A stack of six layers of electrons

Fermions with the Coulomb interaction fill parallel planes, each with density 1/(πr_s²) and a neutralizing background in that plane, with no tunnelling. In Hartree units, we bound the ground-state energy per particle, ε, for d = 1.5, 5 and 10.

Layer | Height z | Charge | r_s | Flavours | Principal masses
1 | 0 | −1 | 3 | 2 | 1, 9
2 | d | −1 | 3 | 4 | 1
3 | 2d | −1 | 3 | 1 | 5, 20
4 | 3d | −1 | 3 | 6 | 1
5 | 4d | −1 | 4 | 2 | 1, 5
6 | 5d | −1 | 6 | 6 | 1

Bounds on ε are rounded outwards (lower ones down, upper ones up). Gaps and the trial's gain come from the printed numbers.

A layer with ν flavours has kinetic energy at least t = 1/(ν m r_s²), and its Fermi sea has the exchange energy −8/(3π√ν r_s), with m the masses' geometric mean and exchange reduced by the ellipse. From above, each layer is independently a sea, a polarized sea or a crystal (a polarized determinant of Gaussians on a triangular lattice). Let x be its share of the particles.

Layer | Share x | t | Exchange | Best state | Kinetic | Potential
1 | 16/77 | 0.01852 | −0.186 | crystal | 0.0777 | −0.3056
2 | 16/77 | 0.02778 | −0.141 | polarized | 0.1111 | −0.2829
3 | 16/77 | 0.01111 | −0.275 | crystal | 0.0329 | −0.3377
4 | 16/77 | 0.01852 | −0.116 | polarized | 0.1111 | −0.2829
5 | 9/77 | 0.01398 | −0.144 | crystal | 0.0476 | −0.2296
6 | 4/77 | 0.00463 | −0.0578 | crystal | 0.0352 | −0.1530
So Σxt = 0.0177 and ε ≤ −0.209.

From below (Onsager, Lieb–Narnhofer), smear each charge of layer i, and its background, over a ball of radius Rᵢ, and let zᵢⱼ be the layers' distances. By Newton's theorem that can only lower repulsion. The smeared energy is positive, once the self-energies 3x/(5R) are added. A sheet's potential is −2πn|z|, so unsmearing the backgrounds costs xᵢ⟨|zᵢⱼ + h − h′| − zᵢⱼ⟩/r_s,j² for each ordered pair of layers, h and h′ being heights in their balls. Within a layer that's 18xR/(35r_s²). For hollow shells 3/5 and 18/35 become 1/2 and 2/3.

d = 1.5 | 1 | 2 | 3 | 4 | 5 | 6
R | 2.5 | 2.2 | 2.1 | 2.3 | 2.6 | 3.3
R/r_s | 0.83 | 0.73 | 0.70 | 0.77 | 0.65 | 0.55
self-energy | 0.0499 | 0.0567 | 0.0594 | 0.0542 | 0.0270 | 0.0094
own background | 0.0297 | 0.0261 | 0.0249 | 0.0273 | 0.0098 | 0.0024
The overlap 1–2 (2.5 + 2.2 > 1.5) costs 0.0113, 3–4 (2.1 + 2.3 > 1.5) costs 0.0092, 2–3 (2.2 + 2.1 > 1.5) costs 0.0085, 4–5 (2.3 + 2.6 > 1.5) costs 0.0072 and 5–6 (2.6 + 3.3 > 1.5) costs 0.0030. The remaining overlaps 1–3, 1–4, 2–4, 2–5, 3–5, 3–6 and 4–6 together cost 0.0019. So ε ≥ 0.0177 − 0.2566 − 0.1202 − 0.0411, which certifies −0.401.

d = 5 | 1 | 2 | 3 | 4 | 5 | 6
R | 3.2 | 3.2 | 3.2 | 3.2 | 4 | 5.2
R/r_s | 1.1 | 1.1 | 1.1 | 1.1 | 1.0 | 0.87
self-energy | 0.0390 | 0.0390 | 0.0390 | 0.0390 | 0.0175 | 0.0060
own background | 0.0380 | 0.0380 | 0.0380 | 0.0380 | 0.0150 | 0.0039
The overlap 5–6 (4 + 5.2 > 5) costs 0.0005 and 4–5 (3.2 + 4 > 5) costs 0.0002. The remaining overlaps 1–2, 2–3 and 3–4 together cost 0.0002. So ε ≥ 0.0177 − 0.1795 − 0.1709 − 0.0009, which certifies −0.334.

d = 10 | 1 | 2 | 3 | 4 | 5 | 6
R | 3.2 | 3.2 | 3.2 | 3.2 | 4.3 | 6.5
R/r_s | 1.1 | 1.1 | 1.1 | 1.1 | 1.1 | 1.1
self-energy | 0.0390 | 0.0390 | 0.0390 | 0.0390 | 0.0163 | 0.0048
own background | 0.0380 | 0.0380 | 0.0380 | 0.0380 | 0.0162 | 0.0048
The overlap 5–6 costs less than 0.0001. So ε ≥ 0.0177 − 0.1771 − 0.1730 − 0.0001, which certifies −0.333.

ε ≥ | d = 1.5 | d = 5 | d = 10
equal shells | −0.423 (R = 1.84) | −0.350 (R = 2.7) | −0.350 (R = 2.7)
unequal shells | −0.420 | −0.348 | −0.347
unequal balls | −0.401 | −0.334 | −0.333
best gap/0.227, the trial's gain over Σxt | 85% | 55% | 55%